How strongly is ⁶³Cu⁺–²⁰Ne bound?

Let ρ = r/(2.4 Å) > 0 be the scaled separation in ⁶³Cu⁺–²⁰Ne, and u = 1/ρ. At rotational quantum number J, in cm⁻¹,

H = −B d²/dρ² + BJ(J + 1)u² + V, B = 0.1929, V = −876u⁴ + 1835u⁶ − 7912u⁸ + 10220u¹⁰ − 4899u¹² + 860u¹⁴.

B belongs to the reduced mass 15.17 daltons. V was fitted to counterpoise-corrected CCSD(T) energies in a diffuse triple-zeta basis from 2.0 to 6.4 Å (rms error 0.07% of the depth), so its coefficients are not the true long-range constants. The rounded numbers define H, whose continuum starts at 0.

Bound the lowest energy E at J = 0, and find the highest J at which H has a negative eigenvalue. All claims are about this model, not about experiment.

Bounds, including the tabulated min U and any figure marked "at least" or "at most", are rounded outwards (lower ones down, upper ones up). The percentages below come from the printed numbers.

V is lowest at u = 1.0103 (r = 2.375 Å), so E ≥ −773.78. The harmonic quantum there is 117.6. For any W(u), H = B(−d/dρ + W)(d/dρ + W) + U at J = 0, with U = V − 0.1929(W² + u² dW/du), so E ≥ min U. The wall 860u¹⁴ keeps U bounded below only if W has degree at most 7, with a top coefficient of at most 66.8 in size. With a constant and one power, the bounds and their slack (the distance to the best upper bound below, −716.2761) are:

W | min U | slack/zero-point energy (57.5)
62 − 60u | −763 | 81%
62 − 62u² | −750 | 59%
61.8 − 62u³ | −738 | 38%
61.3 − 61u⁴ | −725.3 | 16%
48 − 47.2u⁵ | −727 | 19%
32 − 30.9u⁶ | −737 | 36%
21 − 19.8u⁷ | −746 | 52%

The best of these has U ≈ −724.858 + 566.622u⁴ + 47.068u⁵ + 1835.000u⁶ − 8629.781u⁸ + 10220.000u¹⁰ − 4899.000u¹² + 860.000u¹⁴, with minima −724.86 at u = 0 and −725.24 at u = 1.01. Each row below adds the power for which the search found the highest bound (the time is for its last solution alone):

added | W | min U | slack | time
u | 51.638 + 23.9u − 75.05u⁴ | −718.8 | 4.4% | 200 ms
u⁷ | 15.02023 + 86.17418u − 110.06773u⁴ + 9.29407u⁷ | −716.2798 | 0.0064% | 300 ms

From above, ρ^295 exp(−294.6ρ) has ⟨uⁿ⟩ = 589.2ⁿ(590 − n)!/590!. Its kinetic energy is 28.424 and ⟨V⟩ = −880.182 + 1867.137 − 8208.628 + 10885.830 − 5394.324 + 985.712, so E ≤ −716.03. With the same exponential, Ritz's method gives −716.2739 with ρ^294 to ρ^297 and −716.2761 with ρ^292 to ρ^301. The dissociation energy of ⁶³Cu⁺–²⁰Ne thus lies in [716.2761, 716.2798] cm⁻¹, at least 92.5% of the well's depth. The harmonic level, min V plus half the quantum or −714.98, is too high by at least 1.2.

Rotation unbinds the pair once 0.1929J(J + 1) + U/u² ≥ 0 everywhere. With W = 0, V/u² ≥ −800.37, which rules out J ≥ 64. With W = 61.5u − 74u⁴,

U/u² ≈ −741.459 − 876.000u² + 1812.874u³ + 1835.000u⁴ − 8968.320u⁶ + 10220.000u⁸ − 4899.000u¹⁰ + 860.000u¹² ≥ −764.012,

and 0.1929·63·64 = 777.7728 rules out J ≥ 63. At J = 62, 60 powers of ρ give an energy of at most −4.12. So the last bound rotational level of ⁶³Cu⁺–²⁰Ne has J = 62.

Gaps and ratios use the printed bounds unless stated. Intermediate decimals and uncertified values are each rounded from full precision. The final lower bound is that of the W with 4 adjustable terms.